The scattering parameter of the finite-range potential (1 − r²)/r in four dimensions, ℓ = 0, bounded by its Born series

In the continuum in four dimensions, H = −∇² + g v(r) (ħ = 1, mass ½), with v(r) = (1 − r²)/r for r < 1 and v = 0 beyond. At zero energy and ℓ = 0 the radial function R approaches 1 − a/r². How tightly do N Born terms confine a at g = 150 and g = −3.5, and what changes with ℓ = 1?

Bounds are rounded outwards (lower ones down, upper ones up), as is the limit on the eigenvalues x, but coefficients in formulas go to the nearest. Percentages, except shares of μ, come from the printed numbers.

Expand R = Σ(−g)ⁿfₙ from the free solution f₀ = 1. Later orders are bounded and solve −fₙ₊₁″ − 3fₙ₊₁′/r = v fₙ with fₙ₊₁′(1) = −2fₙ₊₁(1). Then a = m₀g − m₁g² + m₂g³ − …, with mₙ = fₙ₊₁(1).

v f₀ = 1/r − r
f₁ = 1/3 − r/3 + r³/15
m₀ = 1/15 ≈ 0.06666667
v f₁ = 1/(3r) − 1/3 − r/3 + 2r²/5 − r⁴/15
f₂ = 13/180 − r/9 + r²/24 + r³/45 − r⁴/60 + r⁶/720
m₁ = 7/720 ≈ 0.009722222
v f₂ = 13/(180r) − 1/9 − 11r/360 + 2r²/15 − 7r³/120 − r⁴/45 + 13r⁵/720 − r⁷/720
f₃ = 3047/226800 − 13r/540 + r²/72 + 11r³/5400 − r⁴/180 + r⁵/600 + r⁶/2160 − 13r⁷/45360 + r⁹/71280
m₂ = 283/178200 ≈ 0.001588103
v f₃ = 3047/(226800r) − 13/540 + 103r/226800 + 47r²/1800 − 7r³/360 − r⁴/2700 + 13r⁵/2160 − 443r⁶/226800 − r⁷/2160 + 5r⁸/16632 − r¹⁰/71280
f₄ = 282571/119750400 − 3047r/680400 + 13r²/4320 − 103r³/3402000 − 47r⁴/43200 + r⁵/1800 + r⁶/129600 − 13r⁷/136080 + 443r⁸/18144000 + r⁹/213840 − r¹⁰/399168 + r¹²/11975040
m₃ = 4993/18711000 ≈ 0.0002668484
m₄ ≈ 0.00004520859, m₅ ≈ 7.678651×10⁻⁶, m₆ ≈ 1.305277×10⁻⁶

These are moments of a positive measure μ on the eigenvalues x of the Birman–Schwinger kernel K = √v (−∇²)⁻¹ √v, and a = ∫ g dμ/(1 + gx). Here Tr K = 1/3 ≈ 0.33333 and Tr K² = 1/30 ≈ 0.033333, which exceeds each x², so 0 < x < 1/5.4. For g > −5.4, Jensen's inequality for dμ shows that (g/15)/(1 + 7g/48) is below a for repulsion and above it for attraction. For x dμ it gives a ≤ g/15 − (7g²/720)/(1 + 566g/3465). For (1 − 5.4x)dμ, whose mean is (m₁ − 5.4m₂)/(m₀ − 5.4m₁) = 227/2805, it gives a ≥ (3179g/126336)/(1 + 227g/2805) + (8739g/210560)/(1 + 5g/27). With m₀m₂ − m₁² = 971/85536000, m₀m₃ − m₁m₂ = 10553/4490640000 and m₁m₃ − m₂² = 4591/63510480000, the two-point Gauss rule sharpens the first formula to (g/15 + 11089g²/2718800)/(1 + 21106g/101955 + 9182g²/1441935). Decimals are shown rounded, while these formulas, the Born sums and the bounds use unrounded ones. The tables use such rules for N moments, fixing nodes at the ends of the range as needed (Radau, Lobatto), and gaps are relative to a as found by direct integration.

At g = 150 the series diverges, its radius being below m₀/m₁ ≈ 6.857:
N | Born sum | lower | upper | gap
1 | 10.00 | 0.347 | 10.00 | 1510%
2 | −208.8 | 0.437 | 2.40 | 307%
3 | 5151 | 0.503 | 1.423 | 144%
4 | −129900 | 0.580 | 1.170 | 92%
5 | 3303000 | 0.588 | 0.742 | 24%
6 | −8.416×10⁷ | 0.626 | 0.727 | 16%
7 | 2.146×10⁹ | 0.627 | 0.654 | 4.2%
Direct integration (uncertified) gives 0.640, so the upper bound has 90% of the slack at N = 4. The hard sphere's a ≤ 1 beats the upper bound up to N = 4.

At g = −3.5 the sector has no bound state, since 3.5 < 5.4:
N | Born sum | lower | upper | gap
1 | −0.2333 | −0.664 | −0.233 | 83%
2 | −0.3524 | −0.572 | −0.476 | 18%
3 | −0.4205 | −0.536 | −0.5114 | 4.7%
4 | −0.4606 | −0.5249 | −0.51878 | 1.2%
5 | −0.4843 | −0.51970 | −0.519138 | 0.11%
6 | −0.4984 | −0.519213 | −0.51916712 | 0.0088%
Direct integration (uncertified) gives −0.51916796, so the four-term sum misses by 11% and the Gauss rule by 0.075%.

With ℓ = 1, R approaches r − a/r³, R/r = Σ(−g)ⁿfₙ, f₀ = 1 and −fₙ₊₁″ − 5fₙ₊₁′/r = v fₙ with fₙ₊₁′(1) = −4fₙ₊₁(1):
v f₀ = 1/r − r
f₁ = 1/6 − r/5 + r³/21
m₀ = 1/70 ≈ 0.01428571
v f₁ = 1/(6r) − 1/5 − r/6 + 26r²/105 − r⁴/21
f₂ = 41/2520 − r/30 + r²/60 + r³/126 − 13r⁴/1680 + r⁶/1260
m₁ = 1/1680 ≈ 0.0005952381
v f₂ = 41/(2520r) − 1/30 + r/2520 + 13r²/315 − 41r³/1680 − r⁴/126 + 43r⁵/5040 − r⁷/1260
f₃ = 3953/3175200 − 41r/12600 + r²/360 − r³/52920 − 13r⁴/10080 + 41r⁵/75600 + r⁶/7560 − 43r⁷/388080 + r⁹/147420
m₂ = 2329/75675600 ≈ 0.00003077610
m₃ ≈ 1.711433×10⁻⁶
Now Tr K = 1/6 ≈ 0.16667 and Tr K² = 1/210 ≈ 0.0047619, so 0 < x < 1/14.4. For g > −14.4, (286g/30871)/(1 + 2131g/80080) + (10851g/2160970)/(1 + 5g/72) ≤ a ≤ g/70 − (g²/1680)/(1 + 2329g/45045). At g = 150 that is 0.344 ≤ a ≤ 0.614, around the integrated 0.414, a gap of 65% instead of 144%. The Gauss rule (g/70 + 0.000430775g²)/(1 + 54553g/759570 + 0.000838210g²) gives a ≥ 0.386. Numerically, the largest x is 1/17.07 instead of 1/5.880, and its share of μ 57% instead of 81%.